Three-index conditions on a few orbitals: H₂NNCO, (8e, 6o)

The model geometry is Cs, with these bond lengths in Å: C–O 1.16; C–N1 1.19; N1–N2 1.38; N2–H1, N2–H2 1.02. Angles: C–N1–N2 142°, O–C–N1 164°, H1–N2–N1 108°. Dihedrals: C–N1–N2–H1 121°, O–C–N1–N2 180°. H is the Coulomb Hamiltonian of 8 electrons in the 6 natural orbitals of a ¹A′ CASSCF/cc-pVDZ solution, with 11 inner orbitals (10 a′, 1 a″) kept full. This finite model is defined by its integrals in double precision, and its lower bounds say nothing about the continuum.

Orbitals (Cs labels; main atomic weights):
1 (a″): π(C–O, C–N1); C 2p 42%, O 2p 34%
2 (a′): π(C–O, C–N1); C 2p 39%, O 2p 33%
3 (a″): nonbonding; N1 2p 50%, O 2p 47%
4 (a′): nonbonding; O 2p 46%, N1 2p 45%
5 (a′): π*(C–O, C–N1); C 2p 52%, O 2p 20%
6 (a″): π*(C–O, C–N1); C 2p 56%, N1 2p 24%

The determinant Φ with occupations |222200⟩ lies at −222.7490 hartree. E is H's lowest singlet eigenvalue, in millihartree (mEh) from there, and −E will be called the correlation energy. On which orbitals must T1 and T2′ be imposed to mend the DQG lower bound?

Energy bounds are rounded outwards (lower ones down, upper ones up). The gaps and percentages that follow come from the printed numbers.

⟨H⟩ is linear in the one- and two-electron density matrices (the moments), so its minimum under conditions that every state obeys is a lower bound, here certified in interval arithmetic. The minimizing moments are called the optimum. With annihilators a, occupations n = a†a and their total N, ⟨B†B⟩ ≥ 0 for any linear combination B of monomials aa (D), a†a† (Q) or a†a (G). For aaa (T1) or a†aa (T2), the three-electron terms cancel in ⟨B†B + BB†⟩ ≥ 0. T2′ is ⟨B†B + CC†⟩ ≥ 0, where C is of type a†aa and B adds single annihilators to it. The moments are spin-invariant, and obey the sum rules ⟨X(N − 8)⟩ = ⟨XS_z⟩ = 0 for X = 1 or a†a.

Full CI (57 ¹A′ functions) gives a state Ψ with the leading weights |222200⟩ 0.938, |221111⟩ 0.021, |222020⟩ 0.010, |220202⟩ 0.0085, |112211⟩ 0.0074, |202220⟩ 0.0056 and occupations 1.982, 1.979, 1.957, 1.953, 0.068, 0.061. Ψ proves E ≤ −86.4484 and is numerically exact, so a lower bound's gap to that is its own slack. DQG gives E ≥ −90.23 in 0.05 s, a gap of 3.7816 mEh, or 4.4% of the correlation energy.

Restricted to k orbitals, T1 and T2′ are matrices with one row for each operator, or k(2k² − k + 1) spin-adapted rows. The DQG optimum, with (uncertified) occupations 1.981, 1.977, 1.953, 1.949, 0.074, 0.067, violates them by over 10⁻⁵ on 3 of the 15 pairs, 11 of the 20 triples and 14 of the 15 quadruples of orbitals. An eigenvalue is the least value of a condition's mean square over B with coefficients of norm 1. Each line below adds the conditions on one of the most violated sets to DQG, or on all sets of a size at once, as separate matrices.
orbitals | rows | lowest eigenvalue | E ≥ | DQG gap closed
{2,6} | 14 | −0.00093 | −90.22 | 0.3%
{1,5} | 14 | −0.00053 | −90.23 | 0%
{2,3,6} | 48 | −0.0019 | −90.20 | 0.8%
{2,4,6} | 48 | −0.0017 | −90.19 | 1.1%
{2,5,6} | 48 | −0.0015 | −90.20 | 0.8%
{1,2,5,6} | 116 | −0.0031 | −89.64 | 16%
{2,3,4,6} | 116 | −0.0027 | −90.13 | 2.6%
{2,4,5,6} | 116 | −0.0026 | −90.07 | 4.2%
{2,3,5,6} | 116 | −0.0023 | −90.16 | 1.9%
all pairs | 210 | – | −90.22 | 0.3%
all triples | 960 | – | −90.15 | 2.1%
all quadruples | 1740 | – | −89.55 | 18%

Now grow the best of those quadruples, 1, 2 [π(C–O, C–N1)] and 5, 6 [π*(C–O, C–N1)], by adding each time the orbital that exposes the lowest eigenvalue. The DQG optimum violates T2′ on the set. Take B₁ = a†₂↓a₅↑a₁↓ and B₂ = a†₂↓a₆↓a₂↑ (braces are anticommutators).
rounded mean of | Ψ | DQG
{B₁†, B₁} = n₁↓(1−n₂↓)n₅↑ + (1−n₁↓)n₂↓(1−n₅↑) = n₂↓ − n₁↓n₂↓ + n₁↓n₅↑ − n₂↓n₅↑ | 0.0109 | 0.0128
{B₂†, B₂} = n₂↑(1−n₂↓)n₆↓ + (1−n₂↑)n₂↓(1−n₆↓) | 0.0040 | 0.0016
{B₁†, B₂} = [(1−n₂↓) + n₂↓]a†₁↓a†₅↑a₆↓a₂↑ = a†₁↓a†₅↑a₆↓a₂↑ | 0.0053 | 0.0057
In the last column the cross term's size exceeds the Cauchy–Schwarz limit √(0.0128×0.0016) = 0.0045. For B = B₁ − 2B₂, ⟨B†B + BB†⟩ = 0.0128 + 4×0.0016 − 4×0.0057 = −0.0036, against 0.0057 in Ψ. With 116 rows on {1,2,5,6} (0.08 s), E ≥ −89.64: 16% of the DQG gap is closed.

Adding orbital 3 or 4 would expose an eigenvalue of −0.0012 or −0.0014, so 4 [nonbonding] is next. The previous optimum violates T2′ on the enlarged set. Take B₁ = a†₆↓a₆↑a₅↑, B₂ = a†₄↓a₄↑a₂↑ and B₃ = a†₄↓a₅↑a₄↑, with {B₁†, B₂} = 0.
rounded mean of | Ψ | optimum
{B₁†, B₁} = n₅↑n₆↑(1−n₆↓) + (1−n₅↑)(1−n₆↑)n₆↓ = n₆↓ + n₅↑n₆↑ − n₅↑n₆↓ − n₆↑n₆↓ | 0.01267 | 0.01030
{B₂†, B₂} = n₂↑n₄↑(1−n₄↓) + (1−n₂↑)(1−n₄↑)n₄↓ | 0.01122 | 0.00999
{B₃†, B₃} = n₄↑(1−n₄↓)n₅↑ + (1−n₄↑)n₄↓(1−n₅↑) | 0.00113 | 0.00109
{B₁†, B₃} = −[n₅↑ + (1−n₅↑)]a†₄↓a†₆↑a₆↓a₄↑ = −a†₄↓a†₆↑a₆↓a₄↑ | −0.00139 | −0.00220
{B₂†, B₃} = −[n₄↑(1−n₄↓) − (1−n₄↑)n₄↓]a†₂↑a₅↑ = −(n₄↑ − n₄↓)a†₂↑a₅↑ | −0.00306 | −0.00315
For B = B₁ + B₂ + 4B₃, the last column gives ⟨B†B + BB†⟩ = 0.01030 + 0.00999 + 16×0.00109 − 8×0.00220 − 8×0.00315 = −0.00507, against 0.00637 in Ψ. With 230 rows on {1,2,4,5,6} (0.2 s), E ≥ −89.25: 26% of the DQG gap is closed.

Orbital 3 [nonbonding] comes last. The previous optimum violates T1 on the enlarged set. Take B₁ = a₃↑a₁↓a₁↑, B₂ = a₆↑a₅↑a₄↓ and B₃ = a₆↓a₆↑a₃↑, with {B₁†, B₂} = 0.
rounded mean of | Ψ | optimum
{B₁†, B₁} = n₁↑n₁↓n₃↑ + (1−n₁↑)(1−n₁↓)(1−n₃↑) = 1 − n₁↑ − n₁↓ − n₃↑ + n₁↑n₁↓ + n₁↑n₃↑ + n₁↓n₃↑ | 0.96581 | 0.96445
{B₂†, B₂} = n₄↓n₅↑n₆↑ + (1−n₄↓)(1−n₅↑)(1−n₆↑) | 0.01174 | 0.01179
{B₃†, B₃} = n₃↑n₆↑n₆↓ + (1−n₃↑)(1−n₆↑)(1−n₆↓) | 0.00507 | 0.00512
{B₁†, B₃} = [n₃↑ + (1−n₃↑)]a†₁↑a†₁↓a₆↓a₆↑ = a†₁↑a†₁↓a₆↓a₆↑ | −0.06137 | −0.06806
{B₂†, B₃} = −[n₆↑ + (1−n₆↑)]a†₄↓a†₅↑a₆↓a₃↑ = −a†₄↓a†₅↑a₆↓a₃↑ | −0.00113 | −0.00297
For B = B₁ + 3B₂ + 12B₃, the last column gives ⟨B†B + BB†⟩ = 0.96445 + 9×0.01179 + 144×0.00512 − 24×0.06806 − 72×0.00297 = −0.03944, against 0.24731 in Ψ.
The previous optimum violates T2′ on the enlarged set. Take B₁ = a†₅↓a₃↑a₁↑, B₂ = a†₃↓a₆↑a₂↑ and B₃ = a†₂↓a₆↑a₃↑, with {B₁†, B₂} = 0.
rounded mean of | Ψ | optimum
{B₁†, B₁} = n₁↑n₃↑(1−n₅↓) + (1−n₁↑)(1−n₃↑)n₅↓ = n₅↓ + n₁↑n₃↑ − n₁↑n₅↓ − n₃↑n₅↓ | 0.9468 | 0.9435
{B₂†, B₂} = n₂↑(1−n₃↓)n₆↑ + (1−n₂↑)n₃↓(1−n₆↑) | 0.0176 | 0.0198
{B₃†, B₃} = (1−n₂↓)n₃↑n₆↑ + n₂↓(1−n₃↑)(1−n₆↑) | 0.0028 | 0.0021
{B₁†, B₃} = −[n₃↑ + (1−n₃↑)]a†₁↑a†₂↓a₆↑a₅↓ = −a†₁↑a†₂↓a₆↑a₅↓ | 0.0464 | 0.0464
{B₂†, B₃} = −[n₆↑ + (1−n₆↑)]a†₂↑a†₂↓a₃↓a₃↑ = −a†₂↑a†₂↓a₃↓a₃↑ | −0.0017 | −0.0037
For B = B₁ − 3B₂ − 15B₃, the last column gives ⟨B†B + BB†⟩ = 0.9435 + 9×0.0198 + 225×0.0021 − 30×0.0464 − 90×0.0037 = −0.1308, against 0.1902 in Ψ. With 402 rows on {1,2,3,4,5,6} (0.4 s), E ≥ −86.6201: 95% of the DQG gap is closed, and 0.1717 mEh (0.20% of the correlation energy) is left.

Leaving one orbital out loses part of the full gain, from DQG to T1 and T2′ on all orbitals:
orbital | occupation in Ψ | E ≥ | share of the full gain lost
1 [π(C–O, C–N1)] | 1.982 | −89.63 | 83%
2 [π(C–O, C–N1)] | 1.979 | −89.69 | 85%
3 [nonbonding] | 1.957 | −89.25 | 73%
4 [nonbonding] | 1.953 | −89.27 | 73%
5 [π*(C–O, C–N1)] | 0.068 | −89.82 | 89%
6 [π*(C–O, C–N1)] | 0.061 | −89.83 | 89%